A random-field ferromagnet on the three-leg ladder, repeating every 24 sites

The infinite three-leg ladder consists of the integer points (x, y) with y = 0, 2 (type A) or 1 (type B), with metric R² = x² + y². Spins σ = ±1 have H = −Σ J σσ′ − Σ η σ, with bonds on the pairs at R² = 1. The couplings have period (8,0). A cell's sites are a (0,0), b (1,0), c (2,0), d (3,0), e (4,0), f (5,0), g (6,0), h (7,0), i (0,1), j (1,1), k (2,1), l (3,1), m (4,1), n (5,1), o (6,1), p (7,1), q (0,2), r (1,2), s (2,2), t (3,2), u (4,2), v (5,2), w (6,2), x (7,2). Two letters name a bond, which may cross into the next cell. Unless listed, J = 1 and η = 0.

Sample 1: η = −1 on k, o; η = 1 on l, w; η = −2 on d; η = 2 on f, x; η = −3 on p; η = 3 on m, s, t.
Sample 2: η = −1 on m; η = 1 on r, t; η = −2 on b, e, f, i, o, x; η = −3 on k; η = 3 on a, c, v; η = −4 on j, n; η = 4 on p.
Sample 3: η = −1 on e, f; η = 1 on c, k, w, x; η = −2 on m, t; η = 2 on v; η = −3 on b, g; η = 3 on p, r.
Sample 4: η = −1 on b, n; η = 1 on a, d, e; η = −2 on f; η = 2 on c, g, w; η = −3 on r, s; η = 3 on l, u; η = 4 on j.

Bound each sample's ground-state energy per cell, E₀, over all configurations of the infinite lattice.

Per cell, E = −S + 2W, where S is the sum of the strengths |J| and |η|, and W is that sum over the broken (positive) terms. A path of bonds between opposite fields, written [a…b], must break a bond or an end's field. If such paths are weighted so that those through each term add to at most its strength, their total weight is at most W. Those tried here repeat no letter and have at most 6 terms.

Sample 1 has S = 62. Its shortest candidates have 3 terms ([dl], [kl], [ks], [ow], [px]), and the best weights give W ≥ 4. Breaking ks, ow, px, l in every cell (a single letter is a field) would pay for these, but gives [def] no break. Allowing up to 4, 5 terms (19, 37 candidates) gives 6, 7.
The certificate puts weight 1 on [dl], [ks], [ow], [px], [def], [fghp], [piqx]. So E₀ ≥ −62 + 2·7 = −48.
Setting σ = +1 on the whole cell breaks d, k, o, p, so W = 7 and E₀ = −48. The shortest paths proved 57% of W.

Sample 2 has S = 79. Its shortest candidates have 3 terms ([ab], [ai], [bc], [ck], [ip], [jr], [nv], [op], [px]), and the best weights give W ≥ 9. Breaking ab, ai, bc, ck, ip, jr, nv, op, px in every cell would pay for these, but gives [cde] no break. Allowing up to 4, 5 terms (32, 85 candidates) gives 13, 14.
The certificate puts weight 1 on [ab], [ai], [bc], [ck], [ip], [jr], [nv], [op], [px], [cde], [klt], [muv], [vwx], [oghp]. So E₀ ≥ −79 + 2·14 = −51.
Setting σ = +1 only on a, c, h, p breaks ab, ai, bc, cd, ck, gh, ip, op, px, r, t, v, so W = 14 and E₀ = −51. The shortest paths proved 64% of W.

Sample 3 has S = 64. Its shortest candidate has 3 terms ([bc]), and the best weights give W ≥ 1. Breaking bc in every cell would pay for it, but gives [bjr] no break. Allowing up to 4, 5, 6 terms (16, 50, 133 candidates) gives 8, 10, 11.
The certificate puts weight 1 on [cde], [fnv], [ghp], [gow], [klm], [rst], [tuv], [bjip], [mnop], [bckjr], [baiqx]. So E₀ ≥ −64 + 2·11 = −42.
Setting σ = +1 only on p, q, r, v, w, x breaks hp, ip, iq, jr, nv, op, ow, rs, uv, c, k, so W = 11 and E₀ = −42. The shortest paths proved 9.1% of W. A ground state can break terms with spare strength only at zero density, and here these are ah, dl, ef, em, fg, ks, lt, mu, px, qr, vw, wx, g, r.

Sample 4 has S = 69. Its shortest candidates have 3 terms ([ab], [bc], [bj], [ef], [fg], [jr]), and the best weights give W ≥ 4. Breaking ef, fg, jr, b in every cell would pay for these, but gives [cks] no break. Allowing up to 4, 5 terms (23, 64 candidates) gives 7, 8.
The certificate puts weight 1 on [bc], [ef], [fg], [jr], [lks], [nvu], [stu], [rqxw]. So E₀ ≥ −69 + 2·8 = −53.
Setting σ = −1 only on r, s breaks jr, ks, qr, st, b, f, n, so W = 8 and E₀ = −53. The shortest paths proved 50% of W.

All this took 0.2 s, with the cell's paths already listed.